7 repelling beads joined by 10 springs

Classical beads a to g move in a plane. Each of the springs ab, ac, ad, ae, bc, bd, bf, de, df, fg has the energy r²/2, and each of the 21 pairs of beads adds −ln r, r being their distance. Springs can cross. Enclose the lowest energy E₀.

Bounds are rounded outwards (lower ones down, upper ones up), the best c down, and energies in other dimensions up. Gaps come from the printed bounds.

For any w > 0, −ln r ≥ m(w) − wr²/2 with m = (1 + ln w)/2, and equality at w = 1/r². Giving each pair a weight w leaves Σ m(w) plus a quadratic form in the positions, with the matrix Ω = L − L(w), where L is the springs' graph Laplacian and L(w) that of the weights. So Ω ⪰ 0 proves E₀ ≥ Σ m(w).

Equal weights. The degrees are 4, 4, 2, 4, 2, 3, 1, and det(λ − L) = λ(λ² − 5λ + 3)(λ² − 7λ + 9)(λ² − 8λ + 14). Its lowest nonzero root, 0.6972, must cover the eigenvalue 7w of L(w), so w = 0.0996 and E₀ ≥ −13.72.

Paths. There are 10, 8, 3 pairs at graph distances D = 1, 2, 3. Try w = c/D². By Cauchy–Schwarz a pair's r² is at most D times the sum of r² along a shortest path, so it loads each spring there by c/D, shared equally among such paths. The loads, divided by c, are
fg: 1 + 2/2 + 3/3 = 3
bf df: 1 + (5/2)/2 + (3/2)/3 = 2.75
bc de: 1 + (3/2)/2 + 1/3 = 2.0833
ac ae: 1 + (3/2)/2 = 1.75
ab ad: 1 + 1/2 + (1/2)/3 = 1.6667
bd: 1 + 1/2 = 1.5
Loads up to 1 keep Ω ⪰ 0, so c ≈ 0.3333. The unrounded c gives m ≈ −0.0493, −0.7425, −1.1479 and E₀ ≥ −9.88. Testing Ω directly allows c = 0.393, for −8.15.

Free weights. E is convex in the Gram matrix of the beads, so its minimum in 6 dimensions is easy to find, and its unrounded distances give the best w, here rounded down.
pairs | D | r | w | m
ab ad | 1 | 1.227 | 0.663 | 0.29451
ac ae | 1 | 1.314 | 0.579 | 0.22677
bc de | 1 | 1.458 | 0.47 | 0.12249
bd | 1 | 1.130 | 0.783 | 0.37769
bf df | 1 | 1.717 | 0.339 | −0.04088
fg | 1 | 1.764 | 0.321 | −0.06816
af | 2 | 2.711 | 0.136 | −0.49755
be cd | 2 | 2.251 | 0.197 | −0.31228
bg dg | 2 | 3.433 | 0.0848 | −0.73373
ce | 2 | 2.606 | 0.147 | −0.45866
cf ef | 2 | 3.160 | 0.1 | −0.65129
ag | 3 | 4.476 | 0.0499 | −0.99887
cg eg | 3 | 4.822 | 0.043 | −1.07328
Ω has the diagonal 1.33, 1.463, 0.464, 1.463, 0.464, 1.665, 0.374, and exact elimination finds only the positive pivots 1.33, 1.38, 0.04, 1.24, 0.005, 0.004. So E₀ ≥ −5.9810. Weights of 14 digits (<0.01 s) give −5.971109, and with the best of 150 descents in 2D,
−5.971109 ≤ E₀ ≤ −5.971108.

Relative to the spring energy, which the virial theorem fixes at 10.5, the gap is 74% with equal weights, 37% with paths, 21% with the best c and under 0.0001% with free weights. The relaxed optimum spans 2 dimensions (numerically), with Σx² = 18.2, 4.03 along its principal axes. In 1D the best found is −3.344.